Do 3pσ and 3dπ cross in ClC²²⁺?

An electron in ℝ³ has H = −½Δ − 17/r_A − 6/r_B in atomic units, with A and B fixed R apart. In ξ = (r_A+r_B)/R and η = (r_B−r_A)/R, the level 3pσ has axial angular momentum m = 0, one node in ξ and one node in η, and 3dπ has m = 1, no node in ξ and one node in η (the names are those of the united atom). Are their energies E(R) ever equal?

Bounds are rounded outwards (lower ones down, upper ones up). The column "apart by at least" and the percentage come from the printed bounds.

3pσ starts from charge 23's 3p as −529/18 − 266.5R². 2sσ and 3pσ never cross, so at large R they end at −289/8 (n = 2 on A) and −289/18 (n = 3 on A), 3pσ with parabolic numbers n₁ = 1, n₂ = 1. There it is about −289/18 − 6/R.
3dπ starts from charge 23's 3d as −529/18 − 19.03R². 2pπ and 3dπ never cross, so at large R they end at −289/8 (n = 2 on A) and −289/18 (n = 3 on A), 3dπ with parabolic numbers n₁ = 0, n₂ = 1. There it is about −289/18 − 6/R − 27/(17R²).
These series put 3pσ lower at small R and 3dπ lower at large R.

With E = −2p²/R², 2r_Ar_B(H−E) is the sum of X = −∂(ξ²−1)∂ + m²/(ξ²−1) + p²(ξ²−1) − 23Rξ on ξ > 1 and Y = −∂(1−η²)∂ + m²/(1−η²) + p²(1−η²) − 11Rη on |η| < 1. 3pσ pairs X's second eigenvalue α with Y's second β, and 3dπ the lowest with the second. As α + β grows with p and vanishes at the level, a level is above a trial energy exactly when its α + β > 0 there. On Laguerre and Legendre series, X and Y are diagonal plus a sum of squares. Dropping the squares beyond a cut gives exact floors under α and β, and zeroing the coefficients beyond it gives ceilings.
At R = 0.25 and p = 0.97, 3pσ has α ≤ −3.09 and β ≤ 2.97, so α + β ≤ −0.12; 3dπ has α ≥ −6.60 and β ≥ 6.64, so α + β ≥ 0.04. So 3pσ < −2(0.97/0.25)² < 3dπ.
At R = 0.4 and p = 1.51, 3pσ has α ≥ −3.9 and β ≥ 4.1, so α + β ≥ 0.2; 3dπ has α ≤ −7.9 and β ≤ 7.6, so α + β ≤ −0.3. So 3dπ < −2(1.51/0.4)² < 3pσ.
Hence they cross between 0.25 and 0.4. At 0.4, cuts at N Laguerre and L Legendre terms give:
N | L | 3dπ | 3pσ | apart by at least | time
3 | 3 | [−34.0, −29.1] | [−30.4, −27.3] | overlap | 10 ms
3 | 5 | [−29.47, −29.43] | [−27.94, −27.87] | 1.49 | 10 ms
3 | 7 | [−29.44, −29.43] | [−27.88, −27.87] | 1.55 | 10 ms

Bisecting [0.25, 0.4], with cuts that enclose each level to 1/30 of their difference before rounding:
R | 3pσ | 3dπ | lower | N, L (each the larger of the two levels')
0.3 | [−29.77, −29.76] | [−29.89, −29.88] | 3dπ | 3, 6
0.28 | [−30.15, −30.14] | [−29.92, −29.91] | 3pσ | 3, 6
0.29 | [−29.955, −29.954] | [−29.901, −29.899] | 3pσ | 3, 6
0.295 | [−29.859, −29.857] | [−29.893, −29.891] | 3dπ | 3, 6
0.292 | [−29.917, −29.915] | [−29.897, −29.896] | 3pσ | 4, 6
0.294 | [−29.878, −29.877] | [−29.894, −29.893] | 3dπ | 4, 6
0.293 | [−29.8965, −29.8964] | [−29.8953, −29.8951] | 3pσ | 4, 7
0.2935 | [−29.8870, −29.8867] | [−29.8945, −29.8942] | 3dπ | 4, 7
A crossing lies in [0.293, 0.2935], a range of 0.17%. The product RE falls as R grows, by the virial theorem, so the energy there is between 0.2935×(−29.887)/0.293 ≥ −29.939 and 0.293×(−29.896)/0.2935 ≤ −29.845, using long cuts for 3pσ's floor at 0.2935 and its ceiling at 0.293.

There, uncertified, 3pσ has kinetic energy 24.3, ⟨ξ⟩ = 2.17 and ⟨η⟩ = −0.23 in its eigenfunctions of X and Y, and 3dπ has 29.4, 2.44 and −0.07, so the slopes differ by 5.1/0.293 ≈ 17.

Since RE falls, on a stretch [x, y] the difference 3pσ − 3dπ is at least (y × 3pσ's floor at y − x × 3dπ's ceiling at x)/y:
on [0.709, 0.8], (0.709×26.3 − 0.8×23)/0.8 ≥ 0.308;
on [0.629, 0.709], (0.629×27.2 − 0.709×23.8)/0.709 ≥ 0.330;
on [0.563, 0.629], (0.563×27.9 − 0.629×24.6)/0.629 ≥ 0.372;
on [0.51, 0.563], (0.51×28.5 − 0.563×25.4)/0.563 ≥ 0.417;
on [0.468, 0.51], (0.468×28.9 − 0.51×26.1)/0.51 ≥ 0.420;
on [0.436, 0.468], (0.436×29.1 − 0.468×26.8)/0.468 ≥ 0.310;
on [0.41, 0.436], (0.41×29.3 − 0.436×27.3)/0.436 ≥ 0.252;
on [0.4, 0.41], (0.4×29.4 − 0.41×27.7)/0.41 ≥ 0.982.
That excludes a crossing from 0.4 to 0.8.